Handy–Bessis bounds for a planar rotor in the potential −3 sin φ + cos 2φ + 2 sin 3φ

A planar rotor has H = n² + V in units of its rotational constant, with V = −3 sin φ + cos 2φ + 2 sin 3φ and n = −i d/dφ on functions of period 2π. V has a local minimum of −6.00 at φ ≈ 1.57; local minima of −0.0261 at φ ≈ −2.68 and −0.463; local maxima of 1.51 at φ ≈ 0.284 and 2.86; a local maximum of 4.00 at φ ≈ −1.57. Bound the lowest level, E₀.

Bounds, including derived ones, are rounded outwards (lower ones down, upper ones up). Widths come from the printed numbers.

The lowest state has no node, so cₜ = ∫ψ cos tφ dφ and sₜ = ∫ψ sin tφ dφ are the moments of a positive measure. For a test function h, (H − E)h = R with
  R = −h″ + (−3 sin φ + cos 2φ + 2 sin 3φ − E)h.
At E = E₀, ∫Rψ dφ = 0. Taking h = cos tφ and sin tφ gives
  0.5cₜ₊₂ + [t² − E]cₜ + 0.5cₜ₋₂ + sₜ₊₃ − 1.5sₜ₊₁ + 1.5sₜ₋₁ − sₜ₋₃ = 0
  −cₜ₊₃ + 1.5cₜ₊₁ − 1.5cₜ₋₁ + cₜ₋₃ + 0.5sₜ₊₂ + [t² − E]sₜ + 0.5sₜ₋₂ = 0
With c₀ = 1, in terms of E, c₁, s₁, c₂, s₂ and c₃,
  s₃ = 0.5E + 1.5s₁ − 0.5c₂
  c₄ = −1.5 + 0.25E + 1.25s₁ − Es₁ + 2.25c₂
  s₄ = −1.5c₁ + Ec₁ + 0.5s₂ − 0.5c₃
  c₅ = −1.25c₁ + 0.5Ec₁ + 4.25s₂ − Es₂ + 1.25c₃
  s₅ = 0.25 + 0.625E − 0.875s₁ + 0.5Es₁ − 5.875c₂ + Ec₂

Their Toeplitz matrix must be positive. Where that fails, some h has R > 0, which the integral above forbids at E₀. The table has the best bounds found as more moments are used, each with an exactly checked h. Diagonalization guides the search for E. The interval's width is relative to the first excitation energy, E₁ − E₀ ≈ 4.18.

moments up to | matrix size | E₀ | width | seconds
harmonic 4 | 5 | [−5.6, 1.8] | 1.8 | 0.04
harmonic 6 | 7 | [−3.8, −1.2] | 0.62 | 0.04
harmonic 8 | 9 | [−3.13, −2.82] | 0.074 | 0.06
harmonic 10 | 11 | [−2.997, −2.968] | 0.0069 | 0.09
harmonic 12 | 13 | [−2.9833, −2.9813] | 4.8×10⁻⁴ | 0.1
harmonic 14 | 15 | [−2.982361, −2.982266] | 2.3×10⁻⁵ | 0.2
harmonic 16 | 17 | [−2.9823155, −2.9823118] | 8.9×10⁻⁷ | 0.2
harmonic 20 | 21 | [−2.98231366, −2.98231365] | 2.4×10⁻⁹ | 0.5

E₀ is concave in the coefficient of sin φ in V, with slope ⟨sin φ⟩. The same method gives E₀ ≥ −3.3420732 at −3.4 and E₀ ≥ −2.6239074 at −2.6. The chords to E₀ ≤ −2.98231365 at −3 put ⟨sin φ⟩ in [0.8960, 0.8994], and diagonalization gives 0.8978.

Perturbation theory about the free rotor multiplies its lowest state by 1 + h₁ + h₂ + …, with
  h₁ = (108 sin φ − 9 cos 2φ − 8 sin 3φ)/36
  h₂ = (579600 sin φ − 507600 cos 2φ − 54000 sin 3φ + 56025 cos 4φ + 3744 sin 5φ − 1600 cos 6φ)/259200
Its partial sums, of the terms as rounded, compare with the best bounds on E₀ as follows.

order | energy term | sum | (sum − nearer bound)/(E₁ − E₀)
0 and 1 | 0 | 0 | 0.71
2 | −349/72 ≈ −4.85 | −4.85 | −0.45
3 | −109/24 ≈ −4.54 | −9.39 | −1.5
4 | ≈ 11.34 | 1.95 | 1.2
5 | ≈ 41.96 | 43.91 | 11

Let E* be the lowest level for V = −3 sin φ + cos 2φ + sin 3φ. With test functions h,
  R = −h″ + (−3 sin φ + cos 2φ + sin 3φ − E)h
  0.5cₜ₊₂ + [t² − E]cₜ + 0.5cₜ₋₂ + 0.5sₜ₊₃ − 1.5sₜ₊₁ + 1.5sₜ₋₁ − 0.5sₜ₋₃ = 0
  −0.5cₜ₊₃ + 1.5cₜ₊₁ − 1.5cₜ₋₁ + 0.5cₜ₋₃ + 0.5sₜ₊₂ + [t² − E]sₜ + 0.5sₜ₋₂ = 0
  s₃ = E + 3s₁ − c₂
  c₄ = −3 + E + 4s₁ − 2Es₁ + 3c₂
  s₄ = −3c₁ + 2Ec₁ + 2s₂ − c₃
Moments up to harmonic 20 put E* in [−2.60249962, −2.60249961], and E* − E₀ in [0.37981403, 0.37981405].